Temple and Schur bounds for Ni₄Cu as a square pyramid

Sites 1, 2, 3, 4 are Ni²⁺ (s = 1); site 5 is Cu²⁺ (s = 1/2). H = Σ J Sᵢ·Sⱼ over 8 bonds (model values, cm⁻¹):
J = 25 on 3–5
J = 20 on 1–5, 2–5, 4–5
J = −10 on 1–4
J = −8 on 1–2, 2–3, 3–4
Bound E(S), the lowest energy of total spin S, and find the ground state's spin.

Bounds are rounded outwards (lower ones down, upper ones up), and the squared elements w and the terms of Schur's sum are rounded up. Errors and differences come from the printed numbers.

With S(…) summing spins, H is H₀ = −8 S(1,3)·S(2,4) + 20 S(1,2,3,4)·S₅ plus V = −2 S₁·S₄ + 5 S₃·S₅. If S(1,3), S(2,4) and S(1,2,3,4) have spins a, b and c, H₀ has Kambe's levels ε = 4 a(a+1) + 4 b(b+1) − 14 c(c+1) + 10 S(S+1) − 7.5. Piece by piece,
  −2 S₁·S₄ ≥ −2×1×1 = −2
  5 S₃·S₅ ≥ −5×(1/2)×(1 + 1) = −5
So V ≥ −2 − 5 = −7.

By Weyl, a sector's nth level is at least its nth ε − 7; ρ is this bound for n = 2. Its first Kambe state has ⟨H⟩ = η ≥ E, where each bond of V adds J × projection factors × the dot product of the groups it joins. V's squared elements w to other states follow from 6j symbols, and only nonzero ones are listed. Temple gives E ≥ η − Σw/(ρ − η) if η < ρ. The Schur complement gives E ≥ L if L < ρ and Σ w/(ε − 7 − L) ≤ η − L.

S = 7/2, 4 multiplets: (a, b, c) = (2, 2, 4) at ε = −82, (1, 2, 3) at 14, (2, 1, 3) at 14, (2, 2, 3) at 30.
  η = −82 − 2×(1/2)×(1/2)×4 + 5×(1/4)×(−5/2) = −87.125, and ρ = 7.
  To (1, 2, 3) at 14: w = 5²×9/32 < 7.0313
  To (2, 2, 3) at 30: w = 5²×9/64 < 3.5157
  Temple: E ≥ −87.125 − 10.547/94.125 ≥ −87.238.
  Schur: L = −87.2316 works, as 7.0313/94.2316 + 3.5157/110.2316 ≤ 0.07462 + 0.0319 = 0.10652 ≤ 0.1066.

S = 5/2, 9 multiplets: (a, b, c) = (1, 2, 3) at ε = −56, (2, 1, 3) at −56, (2, 2, 3) at −40, (1, 1, 2) at 12, …
  η = −56 − 2×(1/2)×(1/2)×2 + 5×(1/6)×(−2) = −176/3, between −58.6667 and −58.6666. The lowest ε is degenerate, so Weyl's E ≥ −63 stands.

Diagonalization certifies −87.2258 ≤ E(7/2) ≤ −87.2257. Errors from that upper end, relative to η − E ≈ −87.125 + 87.2257 = 0.1007, with Schur and Ritz keeping the lowest Kambe states exactly:
  Weyl: ≥ −89 (1762%)
  Temple: ≥ −87.238 (12%)
  1 state: ≥ −87.2316 (5.9%), ≤ −87.125 (100%)
  3 states: ≥ −87.2283 (2.6%), ≤ −87.194 (31%)
With the true second level, about 13.65, in place of ρ, Temple's formula would give −87.125 − 10.547/100.775 ≈ −87.2297, an error of 4.0%.

For other spins Weyl gives E(3/2) ≥ −45 from (1, 1, 2), E(1/2) ≥ −27 from (0, 1, 1), E(9/2) ≥ 1 from (2, 2, 4). So S = 7/2 is lowest, by between −63 + 87.2257 = 24.2257 and −58.6666 + 87.2258 = 28.5592 cm⁻¹.